Free energy of the four-state Potts antiferromagnet on the square lattice with two types of bond

The infinite square lattice has a site at each integer (x,y). Sites that differ by (1,0) share a bond of type 1, and those that differ by (0,1) share a bond of type 2. Each site has one of the colours a, b, c, d, and δᵢⱼ is 1 for equal colours and 0 otherwise. The Boltzmann weight has a factor (1/3)^δᵢⱼ for each bond of type 1 and (1/2)^δᵢⱼ for each bond of type 2. Bound κ = lim Z^(1/N), where Z sums these weights on a rectangle of N sites with free boundaries. The free energy per site is −kT ln κ.

Bounds are rounded outwards (lower ones down, upper ones up). Gaps and percentages come from the printed numbers.

Let λₙ and μₙ be the growth factors of Z per row on an open strip and on a cylinder, with rows of n sites along y. Building Z column by column instead uses a matrix S that is symmetric, because the weights are mirror symmetric. Rayleigh's principle for S, with half of a strip as trial vector, gives κ^(n−m) ≥ λₙ/λₘ for odd m < n, and tr Sⁿ gives κⁿ ≤ μₙ for even n (Calkin–Wilf).

Each growth factor is the top eigenvalue of a transfer matrix T. Rows equivalent under spatial symmetry or any permutation of the states form one class. Entry (i, j) sums the weights of all rows of class j that can follow one of class i.

Strip of 1, on a alone: λ₁ = 10/3.
Strip of 2, on aa, ab: 9T = [14 72; 12 76], so λ₂ = (45 + 5√73)/9 ≈ 9.7467.
Cylinder of 2, joined both ways round, on aa, ab: 9T = [7 72; 6 76], so μ₂ = (83 + 3√721)/18 ≈ 9.0864.
Strip of 3, on aaa, aab, aba, abc: 54T = [41 396 396 648; 33 388 348 744; 33 348 428 744; 27 372 372 776] maps (40, 41, 42, 42) to (61724, 63092, 64812, 64548), so 64548/42 ≤ 54λ₃ ≤ 64812/42. Numerically, λ₃ ≈ 28.500.
Cylinder of 3, on aaa, aab, abc: 108T = [41 1188 1296; 33 1124 1488; 27 1116 1552] maps (43, 45, 46) to (114839, 120447, 122773), so 122773/46 ≤ 108μ₃ ≤ 120447/45. Numerically, μ₃ ≈ 24.742.
Cylinder of 4, on aaaa, aaab, aabb, aabc, abab, abac, abcd: 324T = [61 2304 1080 6912 2160 6912 2592; 48 2032 960 7296 1920 7296 3456; 45 1920 1000 7680 1584 6912 3744; 36 1824 960 7712 1728 7296 3840; 45 1920 792 6912 2416 8448 3744; 36 1824 864 7296 2112 8128 3840; 27 1728 936 7680 1872 7680 4000], so μ₄ ≈ 73.240.

Each eigenvalue lies between a Rayleigh quotient and the largest ratio (Tv)ᵢ/vᵢ of a positive vector (Collatz–Wielandt), and what follows uses those enclosures unrounded, or the exact values. The table takes the best m, and gives the least gap so far in ln κ over the estimated entropy, Δ ≈ 1.27 per site. The time at n = 5 includes finding μ₅.
n | m | κ ≥ | κ ≤ | gap/Δ | time
2 | 1 | 2.9240 | 3.0144 | 2.4% | <0.01 s
3 | 1 | 2.9240 | – | 2.4% | <0.01 s
4 | 3 | 2.9240 | 2.9255 | 0.040% | <0.01 s
5 | 3 | 2.9240 | – | 0.040% | 0.02 s
6 | 5 | 2.924088 | 2.924119 | 0.00083% | 0.1 s
7 | 5 | 2.924088 | – | 0.00083% | 0.1 s
8 | 7 | 2.92408829 | 2.92408917 | 2.4×10⁻⁵% | 2 s
9 | 7 | 2.92408829 | – | 2.4×10⁻⁵% | 2 s

Parity matters here: μ₃^(1/3) = 2.914 is below κ. Strips and cylinders with rows along x give 2.92408 ≤ κ ≤ 2.92424 up to n = 6.

Altogether 2.92408829 ≤ κ ≤ 2.92408917, so 1.07298273 ≤ ln κ ≤ 1.07298304. Averaging each interaction independently, like Pauling, gives κ ≈ 4 × 7/8 × 5/6 = 2.9167, whose logarithm lies 0.20% of Δ below the lower bound.